Casimir inequalities for a spin-(1, ½, ½, 3/2, 3/2) Heisenberg branched chain with five sites and one pendant spin per cell

Each cell n ∈ ℤ has spins aₙ, bₙ, cₙ, dₙ and fₙ of lengths 1, ½, ½, 3/2 and 3/2 (ħ = 1), and

H = Σₙ [aₙ·bₙ + aₙ·cₙ + cₙ·aₙ₊₁ + bₙ·dₙ + dₙ·fₙ].

Bound the ground-state energy per cell, e, in exact rationals by adding angular momenta.

Bounds and percentage ranges are rounded outwards (lower ends down, upper ends up), but a fraction's decimal after ≈ is rounded to the nearest. The gap and percentages come from the printed bounds.

Averaged over n, let x = ⟨aₙ·bₙ⟩, y = ⟨aₙ·cₙ + cₙ·aₙ₊₁⟩/2, z = ⟨bₙ·dₙ⟩ and u = ⟨dₙ·fₙ⟩, so that e = x + 2y + z + u. A block here is two groups of spins, with one coupling inside each and one between them. The pairs in a group of total length A add up to [A(A + 1) − Σs(s + 1)]/2, and groups of lengths A ≥ B have a scalar product in [−B(A + 1), AB]. A block's lowest level, averaged over its images under the lattice's symmetries, is a linear inequality on the means, and a linear program combines these.

Single bonds give x ≥ −1, y ≥ −1, z ≥ −5/4 and u ≥ −15/4, so e ≥ −1 − 2 − 5/4 − 15/4 = −8.

Blocks of three spins:
- c₁·(a₁ + a₂) ≥ −½×(2 + 1), so y ≥ −3/4 (the last optimum had −1).
- d₁·(b₁ + f₁) ≥ −3/2×(2 + 1), so z + u ≥ −9/2 (was −5).
Then e = x + 2y + (z + u) ≥ −1 − 3/2 − 9/2 = −7. An optimal point is x = −1, y = −3/4, z = −3/4, u = −15/4. Such blocks of four, five or six gain nothing in x, y, z and u alone.

All two-group blocks of up to six among seven consecutive spins (ordered a₁, b₁, c₁, d₁, f₁, a₂, …), with 25 unknowns, stay at −7.

From above, take products of blocks in which two groups at full length are coupled to their least total spin. The projection theorem gives the moments, and a bond between blocks has their product. Periods of 1 and 2 cells were searched.
- Single spins, repeated every cell: point a₁, d₁ up and b₁, c₁, f₁ down. Then x = −1/2, y = −1/2, z = −3/4 and u = −9/4, so e ≤ −9/2 = −4.5.
- Pairs, repeated every cell: couple a₁ with b₁ to total spin ½, pointing up, so that ⟨a₁·b₁⟩ = −1, ⟨aᶻ₁⟩ = 2/3 and ⟨bᶻ₁⟩ = −1/6; couple d₁ with f₁ to a singlet, so that ⟨d₁·f₁⟩ = −15/4; point c₁ down. Then x = −1, y = −1/3, z = 0 and u = −15/4, so e ≤ −65/12 ≈ −5.4167.
- Up to five spins, repeated every two cells: couple b₁ + f₁ (spin 2) with d₁ to total spin ½, pointing down, so that ⟨b₁·d₁⟩ = −9/8, ⟨d₁·f₁⟩ = −27/8, ⟨bᶻ₁⟩ = −1/4, ⟨fᶻ₁⟩ = −3/4 and ⟨dᶻ₁⟩ = 1/2; likewise b₂ + f₂ with d₂, pointing down; couple a₂ + a₃ (spin 2) with c₂ to total spin 3/2, pointing up, so that, for example, ⟨a₂·c₂⟩ = −3/4, ⟨aᶻ₂⟩ = 9/10 and ⟨cᶻ₂⟩ = −3/10; point c₁ down. Then x = −9/40, y = (−2×9/20 − 2×3/4)/4 = −3/5, z = −9/8 and u = −27/8, so e ≤ −237/40 = −5.925.

Numerically, weighted clusters of 9 spins certify e ≥ −6.619 (0.2 s for the best cluster tried), and a matrix-product state of bond dimension 32 certifies e ≤ −6.488 (1 s). The gap between the rational bounds −7 and −237/40 is 1.08, about 17% of |e| ≈ 6.488. By the numerical bounds, the rational lower bound's own error is 35 to 48% of that gap.

The matrix-product state has x = −0.727, y = −0.685, z = −0.841 and u = −3.550 (uncertified). Its excess over −7, which includes its own error, is the sum of each inequality's slack times its multiplier:

inequality | slack | multiplier | product
x ≥ −1 | 0.273 | 1 | 0.273
y ≥ −3/4 | 0.065 | 2 | 0.130
z + u ≥ −9/2 | 0.109 | 1 | 0.109

These products, from the rounded means, add up to 0.512.